Two qubits with XY exchange, and one mode with anisotropic coupling

With Pauli matrices X, Y, Z and an untruncated oscillator a, in units of a's quantum,
H = −0.5(X₁X₂ + Y₁Y₂) + a†a + [(X₁ + X₂ − 0.5i(Y₁ + Y₂))a† + h.c.].
Bound the ground energy E from below, by sums of squares and by constraints on the ground state's moments.

Bounds are rounded outwards (lower ones down, upper ones up). Gaps and percentages come from the printed numbers, unless stated otherwise.

H is real and commutes with Z₁Z₂(−1)^(a†a) and the relabelling (2 → 1, 1 → 2). A Ritz state with up to 20 quanta gives E ≤ −4.58648, which is S ≈ 3.59 below the uncoupled level at −1.000. Dropping the square A†A with A = X₁ + X₂ − 0.5i(Y₁ + Y₂) + a leaves −2.5 − Z₁ − Z₂ − 2.5X₁X₂ − Y₁Y₂, so E ≥ −6.0000, a gap of 0.39 S.

Any other squares A†A may be dropped too, if what remains acts on the qubits alone. Letting A combine a, a† and qubit operators of the same symmetry gives −4.7432, closing 89% of that gap. Further terms in A, the best pair first, with the runners-up in brackets:
Z₁Z₂a and Z₁Z₂a†: −4.7329, 90% closed (in their place, the pair with Y₁Y₂a would reach about −4.7336 and that with X₁X₂a −4.7355).
(Z₁a + Z₂a) and (Z₁a† + Z₂a†): −4.6488, 96% closed (in their place, the pair with X₁X₂a would reach about −4.7316 and that with Y₁Y₂a −4.7316).
X₁X₂a and X₁X₂a†: −4.5982, 99% closed (in their place, the pair with (i(X₁Y₂a + Y₁X₂a)) would reach about −4.5982 and that with Y₁Y₂a −4.5982).

Pruned and rounded, such a certificate is H = R + Σ Qᵢⱼvᵢ†vⱼ, with Q positive semidefinite and given by its lower triangle:
v = (X₁ + X₂, i(Y₁ + Y₂), X₁Z₂ + Z₁X₂, i(Y₁Z₂ + Z₁Y₂), a, a†),
Q = [1.005; −0.077, 0.352; −0.021, −0.282, 0.234; −0.068, −0.028, 0.029, 0.009; 0.82, −0.301, 0.179, −0.033, 0.835; 0.18, 0.199, −0.179, −0.033, 0, 0.165].
Expanding reproduces H's terms with oscillators, here up to adjoints and relabelling:
X₁a: 0.82 + 0.18 = 1
iY₁a: 0.301 + 0.199 = 0.5
a†a: 0.835 + 0.165 = 1
X₁Z₂a: 0.179 − 0.179 = 0
iY₁Z₂a: 0.033 − 0.033 = 0
What remains is R = −3.365 + 0.002(Z₁ + Z₂) − 1.4(X₁X₂ + Y₁Y₂ + Z₁Z₂), whose lowest eigenvalue gives E ≥ −4.769. This short version closes 87% of the first gap.

Allowing every A that is linear in the oscillator is the same as minimizing ⟨H⟩ over moments of degree 2 with all ⟨A†A⟩ ≥ 0, and gives −4.5982. An eigenstate also has ⟨[H, O]⟩ = 0, which that optimum violates. Of the most violated cases, these four gain most, with shares from unrounded bounds:
[H, X₁a] = −1 − 0.5Z₁ − X₁X₂ + 0.5iX₁Y₂ − X₁a + iZ₁Y₂a + Z₁a² − Z₁a†a has the mean 0.14. Imposed alone, it closes 7.9% of what is left.
[H, iY₁Z₂a] = −0.5Z₂ + 0.5iY₁X₂ + Y₁Y₂ − Z₁Z₂ + X₂a − iY₁Z₂a − i(Y₁X₂a² − Y₁X₂a†a) + 2(Y₁Y₂a² + Y₁Y₂a†a − Z₁Z₂a² − Z₁Z₂a†a) has the mean 0.095. Imposed alone, it closes under 1% of what is left.
[H, X₁Z₂a] = −Z₂ + 0.5(X₁X₂ − Z₁Z₂) − iX₁Y₂ + iY₂a − X₁Z₂a − X₁X₂a² + X₁X₂a†a + Z₁Z₂a² − Z₁Z₂a†a − 2i(X₁Y₂a² + X₁Y₂a†a) has the mean 0.059. Imposed alone, it closes under 1% of what is left.
[H, iY₁a] = −0.5 − Z₁ − iY₁X₂ − 0.5Y₁Y₂ − iY₁a + Z₁X₂a − 2(Z₁a² + Z₁a†a) has the mean −0.11. Imposed alone, it closes under 1% of what is left.
A ground state has ⟨O†[H, O]⟩ ≥ 0 as well, since O cannot lower its energy. One case limits the fourth moment:
O = a²: ⟨2(X₁a†²a + X₂a†²a) − i(Y₁a†²a + Y₂a†²a) + 2a†²a²⟩ ≤ 0.

In the table O runs over the products whose commutator fits the degree, and ⟨Oᵢ†[H, Oⱼ]⟩ is a positive matrix.
constraints | moments | lower bound | gap/S | time
degree 2: squares | 19 | −4.5982 | 0.0033 | 10 ms
and [H, O] | 19 | −4.5952 | 0.0024 | 20 ms
and O†[H, O] | 19 | −4.5952 | 0.0024 | 40 ms
degree 4: squares alone | 44 | −4.5982 | 0.0033 | 40 ms
and O†[H, O] for O = a² | 44 | −4.5929 | 0.0018 | 30 ms
and [H, O] | 44 | −4.5904 | 0.0011 | 30 ms
and O†[H, O] | 44 | −4.5884* | 5.3e-4 | 90 ms
*Proved, but the solver was too inaccurate to tell whether these constraints give more.
Squares of degree 4 alone gain nothing, as their quartic terms cannot cancel. The solver's residuals are bounded with the ground state's ‖aᵏψ‖ ≤ 3ᵏ, which follows from taking those powers for O. Maximizing ⟨H⟩ under the last row's constraints gives E ≤ −4.5789 with no trial state.

With ⟨H⟩ held below the Ritz bound, the sixth row encloses these moments of the equal mixture of ground states:
moment | first row's optimum (uncertified) | proved
⟨X₁X₂⟩ | 0.974 | [0.974, 0.981]
⟨Y₁Y₂⟩ | 0.098 | [0.084, 0.089]
⟨X₁a⟩ | −1.942 | [−1.96, −1.92]
⟨iY₁a⟩ | −0.081 | [−0.09, −0.07]
⟨a²⟩ | 3.804 | [3.77, 3.85]
⟨a†a⟩ | 3.869 | [3.81, 3.93]